A Landau-level droplet of five spin-polarized fermions at L = 34 with V₁, V₃ and V₅ repulsion: bounds from smaller clusters

Five spin-polarized fermions in the plane are restricted to one Landau level, with orbitals of angular momentum 0, 1, 2, … and total angular momentum L = 34, which leaves 333 states. A pair of relative angular momentum m (odd) has the energy V_m = 1 at m = 1, 0.5 at m = 3, 0.25 at m = 5 and 0 beyond. Bound the least interaction energy E.

Bounds are rounded outwards (lower ones down, upper ones up), the certificate's constant down, and the first term of each S(x) up. Gaps come from the printed numbers.

The energy is Σ V_m n_m, where n_m ≥ 0 is the mean number of pairs with that m, so conditions on the n_m bound it from below. The m of the 10 pairs sum to 5/2 times the part of L that isn't in the centre of mass, so Σ m n_m ≤ 5·34/2 = 85, a mean m ≤ 17/2. That allows n₇ = 10, so it gives only E ≥ 0.

The guiding-centre structure factor at wave number √x is a mean square. Averaged over directions, that says S(x) = 2.5 exp(x/2) + Σ n_m L_m(x) ≥ 0, with Laguerre's L_m. With the first term rounded up, that optimum has S(0.5) ≈ 3.22 + 10·(−0.518) ≈ −2.0. Imposing it at 19 points up to x = 5 gives 0.69, at n₁ ≈ 0.699, n₇ ≈ 7.73, n₁₉ ≈ 1.39 and n₂₁ ≈ 0.183 (rounded afterwards). The rounded certificate is V_m ≥ 0.6126 − 0.03646 m + 0.4985 L_m(0.4) + 0.2493 L_m(0.5) for m = 1, 3, …, 33, so E ≥ 10·0.6126 − 0.03646·85 − 0.4985·3.06 − 0.2493·3.22 ≥ 0.69.

Clusters give another bound. Let e_k(M) be the least energy of k particles with angular momentum M. Any k of the five have the same energy per pair as the whole, and a mean internal M ≤ 34(k − 1)/4, so the lower convex hull of e_k over all M ≤ 34 bounds that energy. Only M near the mean are listed, but the hull also takes in the others, bounded by diagonalization or by the hull for k − 1.
k = 3, mean M ≤ 17: for M = 12 to 22, e₃ ≥ 0.4657, 0.4657, 0.4657, 0.1751, 0.1751, 0.1751, 0.0368, 0.0368, 0.0368, 0, 0. The hull rests on M = 15 and 18, so E ≥ (10/3)·[(1/3)·0.1751 + (2/3)·0.0368] ≥ 0.27.
k = 4, mean M ≤ 51/2: for M = 21 to 30, e₄ ≥ 1.1663, 0.8864, 0.8864, 0.8183, 0.8183, 0.5164, 0.5164, 0.5011, 0.5011, 0.258. The hull rests on M = 22 and 26, so E ≥ (10/6)·[(1/8)·0.8864 + (7/8)·0.5164] ≥ 0.93.

From above, the best single configuration, in the orbitals 0, 7, 8, 9, 10, has n₁, n₃, …, n₁₅ ≈ 0.61, 2.06, 2.31, 1.03, 0.60, 0.59, 0.64, 0.91 and, from all its unrounded n_m, E ≤ 2.22. Diagonalization gives 0.07, 2.32, 1.38, 1.82, 1.31, 0.82, 0.61, 0.54 and E ≤ 1.58.
bound | largest matrix | E ≥ | gap/1.58 | time
pairs | 1 | 0.00 | 100% | –
pairs and S(x) | 1 | 0.69 | 56% | 50 ms
k = 3 | 40 | 0.27 | 83% | 10 ms
k = 4 | 249 | 0.93 | 41% | 50 ms

For L = 31 to 36, the best of these methods, rerun at each L, put E in [1.28, 1.93], [1.16, 1.89], [1.05, 1.71], [0.93, 1.58], [0.83, 1.44], [0.75, 1.44].